Searching for the best lower bound from a fixed number of operators: 8 electrons in 6 orbitals of NF at 3.30 Å

NF, with its nuclei 3.30 Å apart along z. We keep 8 electrons in 6 localized ROHF/cc-pVTZ orbitals of the triplet, and freeze the other 8. Filled in the mean field: 1 = s(F), 2 = s(N), 3 = σ(N–F). Half filled: 4 = px(N), 5 = py(N). Empty: 6 = σ*(N–F).

Let a_p and b_p remove an up and a down electron from orbital p, and E_pq = a_p†a_q + b_p†b_q. Then H = Σ h_pq E_pq + ½ Σ (pq|rs) (E_pq E_rs − δ_qr E_ps) is defined by these rounded integrals, with h_pq = h_qp and (pq|rs) = (qp|rs) = (rs|pq). Any others are set to zero. That can drop small repulsion integrals, apart from their mean field, which we add to h. With that and the rounding, this H is only a model of the active space. Energies are in millihartree.
h11 = −4122, h22 = −3953, h33 = −3208, h44 = −3521, h55 = −3521, h66 = −3458, h12 = −1, h13 = −78, h16 = 49, h23 = −35, h26 = −64, h36 = −71
(11|11) = 899, (11|22) = 159, (11|33) = 662, (11|44) = 158, (11|55) = 158, (11|66) = 340, (22|22) = 708, (22|33) = 277, (22|44) = 704, (22|55) = 704, (22|66) = 565, (33|33) = 566, (33|44) = 271, (33|55) = 271, (33|66) = 391, (44|44) = 757, (44|55) = 679, (44|66) = 547, (55|55) = 757, (55|66) = 547, (66|66) = 540
(13|13) = 122, (16|16) = 43, (23|23) = 30, (24|24) = 145, (25|25) = 145, (26|26) = 107, (34|34) = 8, (35|35) = 8, (36|36) = 217, (45|45) = 39, (46|46) = 29, (56|56) = 29
(11|13) = −8, (11|16) = 4, (11|23) = 7, (11|26) = 18, (11|36) = −293, (22|13) = 12, (22|16) = −10, (22|23) = −4, (22|26) = −6, (22|36) = 211, (33|13) = 9, (33|16) = −6, (33|23) = 8, (33|26) = 17, (33|36) = −168, (44|13) = 12, (44|16) = −9, (44|36) = 201, (55|13) = 12, (55|16) = −9, (55|36) = 201, (66|13) = 11, (66|16) = −8, (66|23) = 4, (66|26) = 9, (66|36) = 94
(13|16) = −73, (13|23) = 2, (13|26) = 3, (13|36) = 4, (16|36) = −3, (23|26) = 56, (23|36) = −2, (24|46) = 2, (25|56) = 2, (26|36) = −5, (34|46) = 15, (35|56) = 15

E₀ is the lowest energy of this finite-basis H for 8 electrons with total spin 1. ⟨H⟩ is linear in the moments γ_pq = ⟨E_pq⟩ and Γ(pq|rs) = ⟨E_pq E_rs⟩ − δ_qr γ_ps, the spin-free one- and two-electron reduced density matrices (RDMs). As H is real, we can take the state to be real, with γ_pq = γ_qp and Γ(pq|rs) = Γ(rs|pq) = Γ(qp|sr). Minimizing ⟨H⟩ over all values of the moments that meet a chosen set of necessary conditions is a semidefinite program, and gives a lower bound (the variational 2-RDM method, or bootstrap).

Our operators are the excitations E_pq, the triplet excitations M_pq = √6 b_p†a_q, the singlet pairs S_pq = b_q a_p + b_p a_q, the triplet pairs T_pq = √6 a_q a_p, the hole pairs S† and T†, and c_p = √2 a_p and c†. The square roots only clear fractions. Averaging a state over all directions of its spin leaves γ and Γ unchanged, so we always do so, for trial states too. Then γ and Γ determine the averages of our operators' products. Normal ordering gives
⟨E_pq†E_rs⟩ = δ_pr γ_qs + Γ(qp|rs)
⟨M_pq†M_rs⟩ = 3δ_pr γ_qs − Γ(qp|rs) − 2Γ(qs|rp)
⟨S_pq†S_rs⟩ = Γ(pr|qs) + Γ(ps|qr)
⟨T_pq†T_rs⟩ = Γ(pr|qs) − Γ(ps|qr)
For holes, add 2δ_pq w_rs + 2δ_rs w_pq − δ_ps w_rq − δ_rq w_ps to each Γ(pq|rs), where w = δ − γ.

The N-representability conditions that we impose are:
- Sum rules, two for the number of electrons and one for the total spin: R = Σ γ_pp − 8, R_pq = Σ_r Γ(pq|rr) − 7γ_pq and V = Σ Γ(pq|qp) + 20 are zero.
- Box bounds: 0 ≤ γ_pp ≤ 2, 0 ≤ Γ(pp|qq) ≤ 4, and any other γ is within ±1 and Γ within ±2.
- ⟨A†A⟩ ≥ 0 for each single operator A above.
- The square O†O has ⟨O†O⟩ ≥ 0 for every real combination O of the operators in a chosen basis, so that their moment matrix ⟨A†B⟩ is positive semidefinite. It has a block for each type of operator, and the constant 1 counts as type E. Complete blocks give the P (S, T), Q (S†, T†) and G (E, M) conditions.

This H is small enough to diagonalize, so we do that first. To make a trial state, we take the main kets of the exact lowest state, and optimize and round their amplitudes. This trial state, which we don't normalize, gives an upper bound. In its kets, pq creates the singlet pair a_p†b_q† + a_q†b_p†, pp creates a_p†b_p†, and a lone p creates a_p†.
ψ = 10|11 22 33 4 5⟩ − 8|11 22 66 4 5⟩ + 5|11 22 34 5 6⟩ − 5|11 22 35 4 6⟩
Its energy is U ≈ −18694.038. The orbitals hold 2.00, 2.00, 1.11, 1.00, 1.00 and 0.89 electrons. By the gap we mean U minus the lower bound, and by a gain or loss a rise or fall of the lower bound. We also solve with complete blocks beforehand, and use that bound and E₀ to judge our progress and decide when to stop.

We start with the operators that come nearest to annihilating ψ, those whose ⟨A†A⟩ in ψ is under 0.1 times its average over all states with this number and spin:
Block E: E12, E13, E14, E15, E16, E21, E23, E24, E25, E26, E45, E54
Block M: M11, M12, M13, M14, M15, M16, M21, M22, M23, M24, M25, M26
Block S: S44, S45, S55
Block S†: all but S33†, S34†, S35†, S36†, S46†, S56† and S66†
Block T†: all but T34†, T35†, T36†, T45†, T46† and T56†
Block c†: c1†, c2†
The bound is then −23027.

We may add 9 operators, and want the smallest gap. We first choose them greedily. At each step we look for single operators or small groups that would rule out the current minimizer, and shortlist them, mainly by cheap estimates that use ψ. We try each candidate by solving again, and keep the one that raises the bound most per operator. Those that we show or work through are picked afterwards: the winner, and a sample that favours large gains and violations. Choices are made before rounding, and ties or very near ties are broken arbitrarily. Gains, losses and computed bounds follow from the rounded gaps, so a very small gain or loss shows as zero. Moments, matrix entries, weights and other diagnostics are each rounded from unrounded values, so they can disagree in the last digits, or show as zero when small. Numbers are computed in floating point unless they are called proved. Proved bounds are rounded outwards, and the windows between them come from the printed numbers. By the minimizer we mean the optimal moments, taken near their analytic centre if they aren't unique.

In tables, O combines the new operators, and perhaps some already in the basis, so that its square has a negative average at the minimizer.

Steps 1 and 2, showing only what we keep:
step | gap | add | O | ⟨O†O⟩ | in ψ | gain
1 | 4333 | S36† | S11† − S36† | −8.0 | 0.32 | 684
2 | 3649 | S33† | S33† − S36† | −12 | 0.1 | 1931

The dual solution is a certificate: it writes ⟨H⟩ as the bound plus nonnegative terms, such as weighted squares. A term's slack is its value in ψ, so the slacks add up to the gap and show where the bound, or ψ, falls short. In a tight certificate, an operator's square can therefore have a large weight only if the operator nearly annihilates ψ. A certificate's split into squares isn't unique, so squares that we quote in different places can come from different splits.

Step 3. The gap is 1718. We try 30 candidates, and show 8.
Slack in each block or other part of the certificate, leaving out any that rounds to zero: box bounds 1632, single operators 76, S† 10.
Terms with most slack, taking at most one from each block: 198(2 − Γ(36|66)) has 446; 217(2 + Γ(36|36)) has 323.
The off-diagonal moments that lower the minimizer's energy most, relative to ψ, are Γ(36|44) = −2 (0.06 in ψ; coefficient 402 in ⟨H⟩, counting every term with this moment), Γ(36|55) = −2 (0.06 in ψ; coefficient 402 in ⟨H⟩) and Γ(22|36) = −1.11 (0.13 in ψ; coefficient 422 in ⟨H⟩).
add | O | ⟨O†O⟩ | in ψ | gain
E63 | E63 + 0.8 E13 − 0.8 E16 | −5.5 | 1.0 | 85
M34 | M14 + 0.7 M34 | −4.2 | 0.42 | 15
M35 | M15 + 0.7 M35 | −4.2 | 0.42 | 15
M61 | M16 − 0.8 M61 | −7.7 | 2.1 | 97
M62 | M26 − 0.8 M62 | −7.7 | 2.1 | 216
S66 | S66 + 0.9 S44 | −6.3 | 0.82 | 105
S66† | S66† − 0.8 S36† + 0.6 S33† | −13 | 1.1 | 1152
T36† | T36† + 0.8 T16† + 0.8 T26† | −18 | 0.6 | 149
We keep S66†, which puts a singlet pair into σ*(N–F). To see why S33† and S66† go together, note that S33†|11 22 66 4 5⟩ = S66†|11 22 33 4 5⟩. These kets have amplitudes −8 and 10 in ψ, so they cancel in S33† + 0.8 S66†. Its square averages to 0 in ψ, against 0.82 for S33† alone. The new certificate has S66† in the square of S33† − 0.99 S36† + 0.54 S66† + 0.49 S22† + …, with weight 100, and its cross terms with S66† supply all of the coefficient 217 of Γ(36|36) in ⟨H⟩.

Step 4. The gap is 566. We try 30 candidates, and show 10.
Slack by part: box bounds 516, single operators 42, S† 8.
Terms with most slack: 112(1 − γ36) has 105; 30(2 − Γ(23|36)) has 60.
The minimizer has Γ(33|36) = 2 (0.32 in ψ; coefficient −336 in ⟨H⟩), γ36 = 1 (0.06 in ψ; coefficient −142 in ⟨H⟩), γ33 = 0.25, γ66 = 0.77, Γ(33|33) = 0 and Γ(36|63) = 0.18. For O = E33 − 0.9 E36,
⟨O†O⟩ = [γ33 + Γ(33|33)] + 0.81[γ66 + Γ(36|63)] − 1.8[γ36 + Γ(33|36)] = 0.25 + 0.77 − 5.40 = −4.38, against 1.7 in ψ.
Adding E33 and E36 would constrain γ36, Γ(33|36) and Γ(26|63), whose box-bound terms have slack 105 + 45 + 10 = 160. They gain 276, and separately they gain 99 and 42.
Other candidates:
add | O | ⟨O†O⟩ | in ψ | gain
E22 | E13 − E16 − 0.7 E22 | −3.6 | 2.0 | 77
E32 | E16 − 0.7 E32 | −1.9 | 0.43 | 47
M32 | M12 + M22 + 0.8 M32 | −6.2 | 1.7 | 70
M33 | M33 + 0.8 M13 − 0.8 M16 | −8.8 | 1.4 | 122
M62 | M12 − 0.9 M22 − 0.9 M62 | −6.9 | 2.7 | 29
M65 | M15 − 0.7 M65 | −4.0 | 0.90 | 8
M66 | M66 − 0.9 M16 + 0.9 M23 | −8.8 | 1.4 | 80
S33, S36 | S33 − S36 | −7.6 | 0.32 | 211
T36† | T36† + 0.8 T13† + 0.8 T16† | −16 | 0.6 | 153
We keep T36†, which puts a triplet pair into σ(N–F) and σ*(N–F).

Steps 5 to 8, showing only what we keep:
step | gap | add | O | ⟨O†O⟩ | in ψ | gain
5 | 413 | S33, S36 | S33 − S36 | −7.7 | 0.32 | 212
6 | 200.7 | E66 | E13 − 0.9 E66 | −3.2 | 1.0 | 57.7
7 | 143.0 | S66 | S66 − 0.9 S36 | −3.4 | 2.0 | 19.9
8 | 123.1 | E64 | E24 + E64 | −4.0 | 0.40 | 8.0

With 9 operators added, the bound is −18809.1 and the gap is 115.1.

Later choices can make earlier ones redundant, so we next try swaps. We take out each of the added operators in turn, try up to 20 likely others in its place, and list the best of them. For up to seven rounds we make the best swap, unless it gains very little. After the first round, a table may show only the best swap and a random sample of the others.

Swap 1. The gap is 115.1.
Slack by part: box bounds 92, single operators 11, E 3, S 1, S† 3, T† 5.
Off the diagonal, the energy is lowered most by Γ(34|46) = −2 (−0.61 in ψ; coefficient 30 in ⟨H⟩), Γ(35|56) = −2 (−0.61 in ψ; coefficient 30 in ⟨H⟩), Γ(33|36) = 0.44 (0.32 in ψ; coefficient −336 in ⟨H⟩) and Γ(22|36) = 0.03 (0.13 in ψ; coefficient 422 in ⟨H⟩).
take out | gap without it | put in | gap then
E64 | 123.1 | E65 | 115.1
E66 | 173.9 | 1 | 115.9
S33 | 341 | E34 | 312
S36 | 333 | E34 | 306
S66 | 135.2 | E34 | 94.9
S33† | 1989 | M31 | 1732
S36† | 2056 | M31 | 1738
S66† | 802 | E62 | 597
T36† | 299.5 | M33 | 166.0
Without S66, the minimizer has Γ(34|46) = −2 (−0.61 in ψ; coefficient 30 in ⟨H⟩), γ44 = 1, Γ(34|43) = −0.47 and Γ(46|64) = −0.53. For O = E34 + E64,
⟨O†O⟩ = [γ44 + Γ(34|43)] + [γ44 + Γ(46|64)] + 2Γ(34|46) = 0.53 + 0.47 − 4.00 = −3.00, against 0.11 in ψ.
We swap S66 for E34.

Swap 2. The gap is 94.9.
Terms with most slack: 30(2 + Γ(35|56)) has 42; the square of S36† − 0.6 S33† − 0.55 S66† + 0.52 S23† + … with weight 32 has 13; the square of T36† − 0.59 T23† + 0.34 T26† + 0.31 T16† + … with weight 16 has 10.
take out | gap without it | put in | gap then
E34 | 135.2 | S66 | 115.1
E64 | 143.0 | S66 | 123.1
E66 | 153.4 | E22 | 96.6
S33 | 326 | E63 | 278.7
S36 | 326 | E63 | 278.7
S33† | 2027 | E31 | 1772
S36† | 1998 | M31 | 1680
S66† | 1447 | S66 | 744
T36† | 273.1 | M33 | 144.9
These swaps would gain very little, if anything, so we stop.

A greedy search favours the blocks that it has already opened. So for each block that lacks more than 6 operators at the start, we also try filling it first, and using the others only once it stops gaining. In both stages we undo any last steps that gain little per operator. These are the operators picked, with the gap after each:
Block E first: E31 → 3773; E62 → 3356; E33, E36, E44 and E63 → 1857; E55 → 990; E22 → 633; E61 → 542.
Block M first: M31 → 3756; M62 → 3336; M61 → 3226; M63 → 3136; M33 → 2500; M36 → 1939; M66 → 1470; M32 → 1404; S66† → 1274.
Block S first: S33 and S66 → 3823; S36 → 3078; S11 → 2481; S22 → 2090; S23 → 2049; S13 → 2008; S16 → 1966; E62 → 1865.
Block S† first: S36† → 3649; S33† → 1718; S66† → 566; S34† and S46† → 537; S35† and S56† → 409; T36† → 250.9; E33 → 185.8.
Block T first: we find no operator or small group in it that is worth adding.
We also try a beam search, with a tighter shortlist. It extends each basis by only its most promising candidates, and keeps the best four such bases of each size, counting those with equal gaps as one. It picks these, with the gap after each: S36† → 3649; S33† → 1718; S66† → 566; T36† → 413; E66 → 355; S33 and S36 → 143.0; E64 → 135.2; E34 → 94.9.

We can also work downwards, by completing blocks and then repeatedly dropping the new operators that the certificate needs least, until few enough are left:
blocks completed | new operators | gap with them all | left after pruning | gap
E | 25 | 78.1 | 1, E31, E33, E35, E36, E62, E63, E65, E66 | 580
all | 105 | 1.347 | E33, E36, S34, S35, S46, S56, S33†, S36†, S66† | 225.4
We also try completing block M, block S or block T, but even that doesn't beat the greedy choice, so we don't prune them.

The best choice that we kept is E34, E64, E66, S33, S36, S33†, S36†, S66† and T36†, with a gap of 94.9 against the greedy 115.1. It has 8 operators in common with the greedy choice.

Completing every block, which gives all of P, Q and G, would leave a gap of 1.347. Adding the T1 and T2 conditions as well, ⟨O†O + OO†⟩ ≥ 0 for every cubic O, would leave 1.144.

For a proof in whole numbers, we take the conditions that we chose, and leave out operators or split blocks wherever that loses little. We then search for whole numbers near their sum-of-squares certificate for 4⟨H⟩, by lattice reduction and simulated annealing, having found nothing good enough for 2⟨H⟩. Each Gram matrix Z below is given by its lower triangle. It is positive semidefinite, since in Gaussian elimination every pivot is positive, and so Σ Z_AB ⟨A†B⟩ ≥ 0.

E13: 294
E26: −44 58
E66: −32 44 34
E23: 12 −10 −8 10
Pivots: 294, 51, 0.61, 7.9

E64: 94
E24: 8 58
E34: 60 0 39
Pivots: 94, 57, 0.25

S36: 286
S33: −182 116
S55: 24 −16 22
S44: 27 −17 0 3
Pivots: 286, 0.18, 17, 0.13

S13†: 2203
S11†: −40 1576
S16†: −1134 26 1025
S22†: 0 0 0 757
S36†: 14 −146 8 112 617
S33†: −6 122 8 30 −556 555
S12†: 14 0 36 0 6 4 514
S26†: 0 0 0 −12 2 −4 −2 415
S23†: −2 0 28 −8 30 16 0 137 232
S66†: −6 43 2 107 −214 217 0 −4 −10 104
S55†: 0 0 0 145 6 24 0 4 0 29 77
S44†: 0 0 0 145 3 25 0 4 0 29 39 67
Pivots: 2203, 1575, 441, 757, 586, 30, 508, 415, 117, 0.24, 7.4, 8.1

T13†: 2031
T16†: −842 875
T12†: 14 36 536
T23†: 2 −28 0 144
T26†: 0 0 2 −97 67
T36†: 2 20 6 −38 22 57
Pivots: 2031, 526, 533, 143, 1.0, 37

Single squares, with |O|² = O†O: 36|E56|² + 86|E45|² + 29|M34|² + 354|M22|² + 58|S56|² + 48|S45†|² + 558|S25†|² + 500|S24†|² + 335|S15†|² + 306|S14†|² + 357|T15†|² + 328|T14†|²
Sum rules: −2715 R − 1365 R11 + 96 R13 − 72 R16 + 953 R22 − 221 R33 + 1608 R36 + 1363 R44 + 1305 R55 + 825 R66 + 11 V
Subtract the averages of all these from 4⟨H⟩. For example, these coefficients of 4⟨H⟩ split as follows:
Γ(11|36): −2344 = −2268 (S†) − 1684 (T†) + 1608 (sum rules)
Γ(13|31): 488 = 294 (E) + 2203 (S†) − 2031 (T†) + 22 (sum rules)
Γ(22|36): 1688 = 274 (S†) − 194 (T†) + 1608 (sum rules)
Γ(24|42): 580 = 500 (single squares) + 58 (E) + 22 (sum rules)
Γ(25|52): 580 = 558 (single squares) + 22 (sum rules)
Γ(26|62): 428 = 58 (E) + 415 (S†) − 67 (T†) + 22 (sum rules)
Γ(33|36): −1344 = −728 (S) − 2224 (S†) + 1608 (sum rules)
Γ(36|36): 868 = 868 (S†)
Γ(36|66): 752 = −856 (S†) + 1608 (sum rules)
Γ(45|54): 156 = 134 (single squares) + 22 (sum rules)
The remainder is −74360 − 260γ11 − 2Γ(11|22) + 16Γ(25|56) + 10Γ(35|53) + 120Γ(35|56) + 2Γ(66|66), which by the box bounds is at least −75180.
So E₀ ≥ −75180/4. The computed bound was −18788.9, so this shorter proof gives up 6.1.

With the trial state, we have proved −18795.0 ≤ E₀ ≤ −18694.0, a window of 101.0. Our earlier diagonalization gave E₀ ≈ −18695.2, so the lower bound is off by 99.8 and the upper by 1.2.